Five neutrons in the 0i13/2 shell with J = 0 and J = 12 pairing: bounds on the lowest I = 7/2 level

Five neutrons occupy one j = 13/2 orbit, a finite basis of 14 states, as in the simplest model of ¹⁸⁷Pb on a ¹⁸²Pb core. In MeV,
H = −n₀ − n₁₂,
where n_J counts the pairs of angular momentum J = 0, 2, …, 12. Bound E, the lowest of the five levels with total spin I = 7/2.

Bounds are rounded outwards (lower ones down, upper ones up), and the certificate's collected terms down. Gaps and percentages come from the printed numbers.

⟨H⟩ depends only on the mean n_J ≥ 0, so minimizing it under any conditions that every state obeys bounds E from below. There are 5·4/2 = 10 pairs, so E ≥ 10·(−1) = −10. Written as a sum over pairs, I² fixes X = 6 n₂ + 20 n₄ + 42 n₆ + 72 n₈ + 110 n₁₀ + 156 n₁₂ at I(I + 1) + 5·3·j(j + 1) = 63/4 + 2925/4 = 747. These sum rules still give −10.00, at n₀ = 271/52 and n₁₂ = 249/52.

The square of the rank-k multipole operator (k = 2, …, 13) can't be negative. Recoupled into pairs, it is G_k = 5 + 2 Σ R_k(J) n_J ≥ 0, with R_k(J) = −14{13/2 13/2 J; 13/2 13/2 k} (a 6j symbol). With v particles unpaired (the seniority), the quasi-spin Casimir gives n₀ = (5 − v)(11 − v)/28. The levels divide into 1 with v = 3 and 4 with v = 5, so n₀ ≤ 4/7.

Of these 13 inequalities the minimum violates seven. Each step imposes the violated one that raises the bound most. Only the closest runners-up are named, and bounds come from the unrounded minima.
1. Imposing n₀ ≤ 4/7 gives E ≥ −5.18, at n₀ = 4/7, n₂ ≈ 4.83 and n₁₂ ≈ 4.60. In its place, G₁₃ (which was −5.4) would give −6.06, G₃ (which was −8.8) would give −6.44 and G₅ (which was −9.3) would give −6.61.
2. G₃ = 5 − (48620 n₀ + 31603 n₂ + 2105 n₄ − 19994 n₆ − 16654 n₈ + 10725 n₁₀ + 17303 n₁₂)/24310 is −5.7 there. Imposing G₃ ≥ 0 gives E ≥ −4.72, at n₀ = 4/7, n₂ ≈ 0.3707, n₄ ≈ 4.914 and n₁₂ ≈ 4.144. In its place, G₁₃ (which was −2.4) would give −4.86 and G₅ (which was −1.9) would give −5.05.
3. G₄ = 5 + (7956 n₀ + 3519 n₂ − 2263 n₄ − 3006 n₆ + 1494 n₈ + 2349 n₁₀ − 3861 n₁₂)/3978 is −0.347 there. Imposing G₄ ≥ 0 gives E ≥ −4.69, at n₀ = 4/7, n₂ ≈ 0.646, n₄ ≈ 4.32, n₆ ≈ 0.349 and n₁₂ ≈ 4.12.
Now all 13 hold. For a certificate, subtract the conditions with rounded multipliers, collect terms, and give all 10 pairs the lowest coefficient:
H ≥ H − 1.01 (4/7 − n₀) − 0.17 G₃ − 0.0808 G₄ + 0.00633 (X − 747)
≥ −6.5597 + 0.1884 n₀ + 0.1875 n₂ + 0.1872 n₄ + 0.1870 n₆ + 0.3089 n₈ + 0.7235 n₁₀ + 0.1869 n₁₂
≥ −6.5597 + 10·0.1869 ≥ −4.70. The unrounded certificate, which isn't printed, proves the stronger −4.69.
Leaving out one group at a time, the linear program falls to −5.77 without seniority, to −5.18 without the odd-rank G_k and to −4.72 without the even-rank G_k.

Trial states in this sector bound E from above. The one of seniority 3, with n_J ≈ 0.57, 0.59, 1.49, 1.25, 1.69, 3.24, 1.18, gives E ≤ −1.74. One of greatest G₂, with n_J ≈ 0.09, 1.51, 1.80, 1.01, 1.91, 1.11, 2.56, gives E ≤ −2.64. The best I = 7/2 vector in 93 determinants (60 ms), with n_J ≈ 0.13, 1.25, 1.89, 1.15, 2.13, 0.86, 2.61, gives E ≤ −2.73. The best vector's excess of 1.97 MeV over −4.70 comes from the certificate's terms (multiplier times value in the unrounded state), led by 0.17·3.12 for G₃ (27%), 0.5366·0.856 for n₁₀ (23%), 1.01·0.439 for (4/7 − n₀) (23%), 0.122·2.13 for n₈ (13%) and 0.0808·3.20 for G₄ (13%). The other 1% is rounding and smaller terms.

For O of the form a†a†a† (T1) or a†a†a (T2), the three-body terms of O†O + OO† ≥ 0 cancel, which leaves 34 matrix conditions on the n_J, of size ≤ 7. Step 3 violates 17, above all T2 at rank 19/2. That one implies 35 n₀ − 10 n₂ − 28 n₄ + 47 n₆ + 87 n₈ + 48 n₁₀ − 22 n₁₂ ≥ 0, where step 3 has −182, and this cut alone gives −4.53. With all 34, a minimum (uncertified) has n_J ≈ 0.57, 1.15, 2.25, 1.47, 0.60, 0.58, 3.38.
conditions | E ≥ | gap | time
sum rules | −10.00 | 727% | <1 ms
linear program | −4.69 | 196% | 1 ms
+ T1 | −4.52 | 179% | 20 ms
+ T2 | −3.95 | 122% | 50 ms
Gaps to the upper bound are shares of the 1 MeV spread of the pair energies. So −3.95 ≤ E ≤ −2.73 MeV, with the lower bound from the T2 row, whose own certificate isn't printed.

Nearby spins have these numbers of levels, two lower bounds and upper bound.
I | levels | linear program | + T1, T2 | E ≤
1/2 | 1 | −4.02 | −3.32 | −2.15
3/2 | 3 | −4.62 | −3.90 | −2.37
5/2 | 5 | −4.65 | −3.92 | −2.82
7/2 | 5 | −4.69 | −3.95 | −2.73
9/2 | 7 | −4.75 | −3.99 | −3.42
11/2 | 7 | −4.82 | −4.03 | −3.74
13/2 | 8 | −5.68 | −4.82 | −4.22
15/2 | 8 | −5.00 | −4.14 | −3.64
A further trial vector, of unrestricted spin, puts the ground state at or below −5.28. Run on all 22 possible spins, listed or not, the linear program leaves I = 13/2, 21/2, 23/2, 25/2, 27/2, 29/2, 31/2, 33/2, 35/2, 37/2, 39/2, 41/2 or 45/2 for it, the least bound among the rest being −5.22 at I = 19/2. Adding T1 and T2 proves that I = 45/2, the least bound among the rest being −5.22 at I = 19/2, where only the linear program was run.